Two-sided bounds on the π ionization energies of calicene

Calicene, C₈H₆, has the SMILES C1=CC(=C2C=C2)C=C1, whose order numbers its heavy atoms. It is held planar, with these (y, z) in Å and their images under y → −y: C1 (0.73, −2.14), C2 (1.17, −0.85), C3 (0, 0.02), C4 (0, 1.37), C5 (−0.66, 2.64). Hydrogens lie on the outer bisectors, with C–H = 1.09 Å. Ĥ is the Coulomb Hamiltonian of 8 π electrons (46 more are frozen) in 8 orbitals: π₁² π₂² π₃² π₄² of Hartree–Fock (RHF) in cc-pVDZ, and the 4 virtual π combinations closest to the STO-3G space. Its rounded integrals define a finite-basis problem, not the continuum one. Energies are in eV, with totals counted from E(RHF) = −306.316 Eh. The Fock levels are π₁ −14.75 (30% on C4), π₂ −12.44 (18% each on C1 and C8), π₃ −7.61 (34% on C3), π₄ −7.46 (34% each on C2 and C7), π₅ 5.36 (37% on C4), π₆ 6.37 (50% each on C5 and C6), π₇ 10.83 (34% each on C1 and C8) and π₈ 11.92 (39% on C3). Percentages are uncertified weights of orbitals on atoms and, below, of vectors in excitations i → a of the RHF determinant (only the largest are listed).

ψ is the lowest of 900 ¹A₁ states (in C₂v). Bound the vertical ionization energies I₁ ≤ I₂ ≤ …, counted within each symmetry, to ²A₂ and ²B₁ states of C₈H₆⁺ in the same orbitals, with trial spaces of up to n + 1 holes and n particles (1h, 2h1p, …) and sharp floors under higher levels. Bounds are rounded outwards. Widths are taken from the printed bounds; other table entries, intermediate steps and diagnostics use unrounded values.

As exceptions, the intervals for I + ε and comparisons between bounds come from the printed numbers. In the tables, the Ritz value θ₁ is an upper bound, and so is rounded up.

A converged Temple bound fixes ψ's energy at −2.2964. Counted from there, Ritz values θ_j are upper bounds on I_j. Let W be the Gram matrix of their residuals, with W₁₁ = σ₁². Let β_m be level m + 1, rounded down after an untimed diagonalization and proved by a Cholesky factorization, so that I_(m+1) ≥ β_m. If θ_m < β_m, the eigenvalues of the m×m matrix θ_j δ_jk − W_jk/√((β_m − θ_j)(β_m − θ_k)) are lower bounds on I₁ to I_m (Lehmann; Temple for m = 1).

²A₂ has 1170 states, beginning with 86% π₄ hole, 68% π₃ π₄ → π₅, 68% π₃ π₄ → π₅ and 52% π₃² → π₆, and β₁ = 13.22, β₂ = 14.36 and β₃ = 14.58. The bare π₄ hole has θ = 7.458 + 2.296, and 21% of its variance is from 2h1p terms; its largest part is 9.0% π₁² π₄ → π₆². At 4h3p, θ₁ = 7.537, θ₂ = 13.334, W₁₁ = 1.973, W₂₂ = 4.358 and |W₁₂| = 0.2809. Temple gives I₁ ≥ 7.537 − 1.973/(13.22 − 7.537) ≈ 7.18. For m = 2 the diagonal is 7.537 − 1.973/6.823 = 7.25 and 13.334 − 4.358/1.026 = 9.09, and the coupling 0.2809/√(6.823×1.026) = 0.106, so I₁ ≥ 7.24 and I₂ ≥ 9.09.
space | size | ms | θ₁ | σ₁ | I₁ ≥ (m = 1) | I₁ ≥ (m = 2) | I₁ ≥ (m = 3) | I₂ without β₁
1h | 1 | 1 | 9.76 | 6.72 | −3.30 | – | – | –
2h1p | 33 | 3 | 8.85 | 5.72 | 1.35 | – | – | ≤ 15.28
3h2p | 203 | 4 | 7.65 | 2.29 | 6.70 | −54.18 | – | [7.00, 14.05]
4h3p | 585 | 23 | 7.54 | 1.40 | 7.18 | 7.24 | −29.62 | [9.09, 13.34]
5h4p | 964 | 90 | 7.498 | 0.360 | 7.474 | 7.477 | 7.478 | [12.61, 13.24]
6h5p | 1136 | 140 | 7.4952 | 0.139 | 7.4917 | 7.4922 | 7.4923 | [13.167, 13.222]
At 4h3p, m = 3 is 100 times looser than Temple.

²B₁ has 1182 states, beginning with 88% π₃ hole, 63% π₂ hole, 57% π₁ hole and 43% π₄² → π₅, and β₁ = 11.31, β₂ = 13.45 and β₃ = 14.11. The bare π₃ hole has θ = 7.608 + 2.296, and 24% of its variance is from 2h1p terms; its largest part is 10% π₂ π₃ π₄ → π₅ π₇. At 3h2p, Temple gives I₁ ≥ 7.689 − 2.432²/(11.31 − 7.689) ≈ 6.05.
space | size | ms | θ₁ | σ₁ | I₁ ≥ (m = 1) | I₁ ≥ (m = 2) | I₁ ≥ (m = 3) | I₂ without β₁ | I₃ without β₂
1h | 3 | 3 | 9.91 | 6.96 | −24.53 | – | – | ≤ 14.74 | ≤ 17.05
2h1p | 35 | 2 | 9.13 | 6.02 | −7.45 | −60.60 | – | [0.76, 12.98] | ≤ 15.33
3h2p | 209 | 5 | 7.69 | 2.43 | 6.05 | 6.28 | −23.35 | [6.77, 11.65] | [7.85, 13.84]
4h3p | 591 | 21 | 7.60 | 1.67 | 6.84 | 7.10 | 7.06 | [10.04, 11.39] | [10.36, 13.55]
5h4p | 976 | 94 | 7.536 | 0.412 | 7.490 | 7.506 | 7.509 | [11.22, 11.33] | [12.82, 13.47]
6h5p | 1148 | 150 | 7.5330 | 0.207 | 7.5216 | 7.5257 | 7.5264 | [11.304, 11.318] | [13.356, 13.457]
At 6h5p, m = 3 is 1.7 times as tight as Temple. At 3h2p, m = 3 is 19 times looser than Temple.

The best bounds, including those from β, compare with Koopmans' theorem (ε is the Fock level, as rounded) as follows, for the distinct tabulated levels enclosed to within 2 eV:
state | largest part | I | width/I | Koopmans' −ε | I + ε
1 ²A₂ | 86% π₄ hole | [7.4923, 7.4952] | 0.039% | 7.46 | [0.0323, 0.0352]
1 ²B₁ | 88% π₃ hole | [7.5264, 7.5330] | 0.088% | 7.61 | [−0.0836, −0.0770]
2 ²B₁ | 63% π₂ hole | [11.31, 11.318] | 0.071% | 12.44 | [−1.130, −1.122]
2 ²A₂ | 68% π₃ π₄ → π₅ | [13.22, 13.222] | 0.015% | – | –
3 ²B₁ | 57% π₁ hole | [13.45, 13.457] | 0.052% | 14.75 | [−1.300, −1.293]